Free energy of a spin-3/2 Heisenberg cluster of six sites

Quantum spins a, b, c, d, e, f of size 3/2 have H = ΣJ S·S′ = a·b + a·e + a·f + b·c + c·d + c·f − (a·c + d·e). With ħ and Boltzmann's constant 1, bound F = −T ln Z at T = 2.

Bounds are rounded outwards (lower ones down, upper ones up), and the gaps between them come from the printed numbers.

There are 4⁶ = 4096 states. With X = S(S + 1) = 15/4, the means mₙ of Hⁿ over them are m₁ = 0, m₂ = ΣJ²XX′/3 = (6×(15/4)² + 2×(15/4)²)/3 = 75/2 and, with two triangles, abc and acf, m₃ = (2/3)ΣΠ(JX) − ΣJ³XX′/6 = (2/3)(−2×3375/64) − (225/4)/6 = −1275/16. Exact integer traces give the next ones as 66465/16, −826425/32, 47784705/64, −2064185865/256.

Adding angular momenta, a·(b + e + f) ≥ −33/4, −a·c ≥ −9/4, c·(b + d + f) ≥ −33/4 and −d·e ≥ −9/4, so H ≥ −21. Likewise a·(b + e + f) ≤ 27/4, −a·c ≤ 15/4, c·(b + d + f) ≤ 27/4 and −d·e ≤ 15/4, so H ≤ 21.

Z/4096 is the mean over the spectrum of φ(x) = exp(−(1/2)x), whose derivatives alternate in sign. A Gauss, Radau or Lobatto rule replaces the spectrum by a few weighted nodes with the same first K moments. It fixes none, one or both of those two ends as nodes, and the others are the roots of an orthogonal polynomial. By Hermite's remainder it overestimates Z if it has a node at −21, and otherwise underestimates it.
K = 2: Radau gives (25/319) φ(−21) + (294/319) φ(25/14) ≈ 2846 + 0.4, so F ≥ −32.544.
   Radau gives (294/319) φ(−25/14) + (25/319) φ(21) ≈ 2.251 + 2×10⁻⁶, so F ≤ −18.258.
K = 3: Lobatto gives 0.04678 φ(−21) + 0.9150 φ(425/2152) + 0.03817 φ(21) ≈ 1698.8 + 0.8 + 1×10⁻⁶, so F ≥ −31.512.
   Gauss, from the roots of 8x² + 17x − 300, gives 0.41452 φ(−7.2777) + 0.5855 φ(5.153) ≈ 15.772 + 0.045, so F ≤ −22.157.
K = 4: Radau, from the roots of 76560x² − 145352x − 2320925, gives 0.015947 φ(−21) + 0.5457 φ(−4.638) + 0.4384 φ(6.536) ≈ 579.1 + 5.5 + 0.02, so F ≥ −29.378.
   Radau, from the roots of 95600x² + 511192x − 3034925, gives 0.301073 φ(−8.91012) + 0.6879 φ(3.563) + 0.01103 φ(21) ≈ 25.911 + 0.116 + 3×10⁻⁷, so F ≤ −23.153.
K = 5: Lobatto, from the roots of x² + 0.9510x − 30.88, gives 0.011173 φ(−21) + 0.4387 φ(−6.053) + 0.54484 φ(5.102) + 0.0052613 φ(21) ≈ 405.8 + 9.0 + 0.04 + 1×10⁻⁷, so F ≥ −28.692.
   Gauss, from the roots of x³ + 5.4335x² − 99.229x − 124.07, gives 0.116519 φ(−12.5516) + 0.6188 φ(−1.190) + 0.2647 φ(8.308) ≈ 61.94 + 1.12 + 0.004, so F ≤ −24.923.
K = 6: Radau, from the roots of x³ − 0.354853x² − 88.2395x + 51.4059, gives 0.0055355 φ(−21) + 0.20753 φ(−9.5015) + 0.59947 φ(0.58345) + 0.18746 φ(9.2729) ≈ 201.0 + 24.0 + 0.4 + 0.002, so F ≥ −27.472.
   Radau, from the roots of x³ + 9.1854x² − 79.166x − 243.18, gives 0.0828054 φ(−13.6743) + 0.5583 φ(−2.533) + 0.3570 φ(7.022) + 0.001893 φ(21) ≈ 77.16 + 1.98 + 0.01 + 5×10⁻⁸, so F ≤ −25.378.

Twenty traces took 11 s. Gaps are relative to −T ln 4096 − F, which is 9.86 at the last row's midpoint, and some odd K are skipped.
K | F ≥ | F ≤ | gap
6 | −27.472 | −25.378 | 21%
7 | −27.145 | −26.061 | 11%
8 | −26.709 | −26.220 | 5.0%
9 | −26.620 | −26.412 | 2.1%
10 | −26.528 | −26.449 | 0.80%
12 | −26.4998 | −26.4908 | 0.091%
14 | −26.49678 | −26.49601 | 0.0078%
16 | −26.496502 | −26.496453 | 0.00050%
18 | −26.4964821 | −26.4964797 | 2.4×10⁻⁵%
For the lower bound at K = 6, the bond-by-bond floor −27 gives −29.870, and the floor −20.61 from a certified diagonalization gives −27.348.

The susceptibility has χT = tr M²e^(−H/T)/Z, with M = ΣSᶻ. The same rules bound that trace, on the spectrum weighted by M², and it is divided by the opposite bound on Z. The mean of M² over all states is ΣX/3 = 15/2, that of M²H is (2/9)ΣJXX′ = 25/2, and higher powers of H give 1075/4, 4765/8, 415125/16, −389615/64. With K = 12:
T | F ≥ | F ≤ | χT ≥ | χT ≤
8 | −69.077 | −69.076 | 5.924 | 5.925
4 | −38.544 | −38.543 | 4.703 | 4.704
2 | −26.500 | −26.490 | 3.91 | 3.96
1 | −22.87 | −22.60 | 2.95 | 5.17
1/2 | −21.86 | −21.05 | 0.70 | 20.37